Temple and Lehmann bounds for an attractive power law in the s wave

In the continuum in three dimensions, H = −∇² + V(r) (ħ = 1, mass ½), with V(r) = −1/r^(3/4). Bound the lowest level E with ℓ = 0, using N-term polynomials in r times r e^(−0.4r) or in r² times r e^(−0.06r²) as reduced radial functions. Errors are relative to the binding energy.

Bounds are rounded outwards (lower ones down, upper ones up), and Temple's parameter ρ is rounded down. Errors and the gap come from the printed numbers.

Temple's bound, E ≥ ⟨H⟩ − σ²/(ρ − ⟨H⟩) with σ² = ⟨H²⟩ − ⟨H⟩², follows from (H − E)(H − ρ) ≥ 0. It needs a ρ above ⟨H⟩ and no higher than the rest of this sector's spectrum. Interval arithmetic shows V ≥ −0.0611 − 1.2/r. That Coulomb potential, a constant plus −b/r with b = 1.2, adds −b²/(2n + 2)² to that constant for n nodes. It therefore has its second level at −0.0611 − (1.2/4)² ≈ −0.1511, so take ρ = −0.1511. For reference, node counting gives −0.32226802 < E < −0.32226801. The tables give the N-term Ritz upper bound, that state's variance and Temple bound, and Lehmann's lower bound. Brackets give errors from the middle of the node count's interval.

For u = r e^(−0.4r), Hu/u = 0.8/r − 1/r^(3/4) − 0.16. ⟨1/r⟩ = 2/5 = 0.4 and ⟨1/r^(3/4)⟩ ≈ 0.479202, so ⟨H⟩ ≈ −0.319202. The square is 0.64/r² − 1.6/r^(7/4) + 1/r^(3/2) − 0.256/r + 0.32/r^(3/4) + 0.0256, so ⟨H²⟩ ≈ 0.204800 − 0.490703 + 0.317066 − 0.102400 + 0.153345 + 0.025600 ≈ 0.107708 and σ² ≈ 0.005818. Temple subtracts 0.005818/0.1681 ≈ 0.03461.
With u normalized and ru added, the matrices of 1, H and H² are S ≈ [[1, 3.75], [3.75, 18.75]], H ≈ [[−0.319202, −1.14776], [−1.14776, −4.47526]] and G ≈ [[0.107708, 0.329075], [0.329075, 1.69388]]. From the unrounded entries, Ritz's equation is λ² + 0.3951205λ + 0.02371585 ≈ 0. Lehmann's bound, the best Temple bound in the span, is the root below ρ of det(G − ρH − λ(H − ρS)), here λ² − 1.424362λ − 0.5886612 ≈ 0.
N | Ritz | its σ² | its Temple bound | Lehmann
1 | −0.3192 (0.95%) | 0.00582 | −0.354 (9.8%) | −0.354 (9.8%)
2 | −0.32131 (0.30%) | 0.0112 | −0.388 (20%) | −0.335 (4.0%)
3 | −0.32180 (0.15%) | 0.00686 | −0.362 (12%) | −0.334 (3.6%)
4 | −0.32212 (0.046%) | 0.00370 | −0.344 (6.7%) | −0.3289 (2.1%)
6 | −0.322246 (0.0068%) | 0.00160 | −0.3316 (2.9%) | −0.3257 (1.1%)
8 | −0.3222612 (0.0021%) | 0.000975 | −0.3280 (1.8%) | −0.3245 (0.69%)
At N = 8 (50 ms), the Ritz state's innermost 1% of probability carries 98% of σ², and its outermost 1% carries under 1%. The node count's ρ = −0.134 would take Lehmann's bound to −0.3234 (0.35%).

For u = r e^(−0.06r²), Hu/u = −1/r^(3/4) + 0.36 − 0.0144r². ⟨1/r^(3/4)⟩ ≈ 0.479822 and ⟨r²⟩ = 25/2 = 12.5, so ⟨H⟩ ≈ −0.299822. The square is 1/r^(3/2) − 0.72/r^(3/4) + 0.1296 + 0.0288r^(5/4) − 0.010368r² + 0.00020736r⁴, so ⟨H²⟩ ≈ 0.281919 − 0.345472 + 0.129600 + 0.129552 − 0.129600 + 0.054000 ≈ 0.119999 and σ² ≈ 0.030106. Temple subtracts 0.030106/0.14872 ≈ 0.2024.
Adding r²u gives S ≈ [[1, 12.5], [12.5, 260.417]], H ≈ [[−0.299822, −3.74833], [−3.74833, −45.283]] and G ≈ [[0.119999, 1.31208], [1.31208, 19.6563]]. From the unrounded entries, Ritz's equation is λ² + 0.284672λ − 0.00454233 ≈ 0. Lehmann's is λ² + 0.164788λ − 0.155730 ≈ 0.
N | Ritz | its σ² | its Temple bound | Lehmann
1 | −0.299 (7.2%) | 0.0301 | −0.503 (56%) | −0.503 (56%)
2 | −0.299 (7.2%) | 0.0301 | −0.503 (56%) | −0.486 (51%)
3 | −0.3142 (2.5%) | 0.0240 | −0.462 (43%) | −0.419 (30%)
4 | −0.3148 (2.3%) | 0.0240 | −0.462 (43%) | −0.417 (29%)
6 | −0.3183 (1.2%) | 0.0209 | −0.444 (38%) | −0.393 (22%)
8 | −0.3197 (0.80%) | 0.01858 | −0.430 (33%) | −0.381 (18%)
At N = 8 (60 ms), the Ritz state's innermost 1% of probability carries 74% of σ², and its outermost 1% carries 1%.

With ρ = −0.1511, the tables give at best −0.3245 ≤ E ≤ −0.3222612, a gap of 0.69%.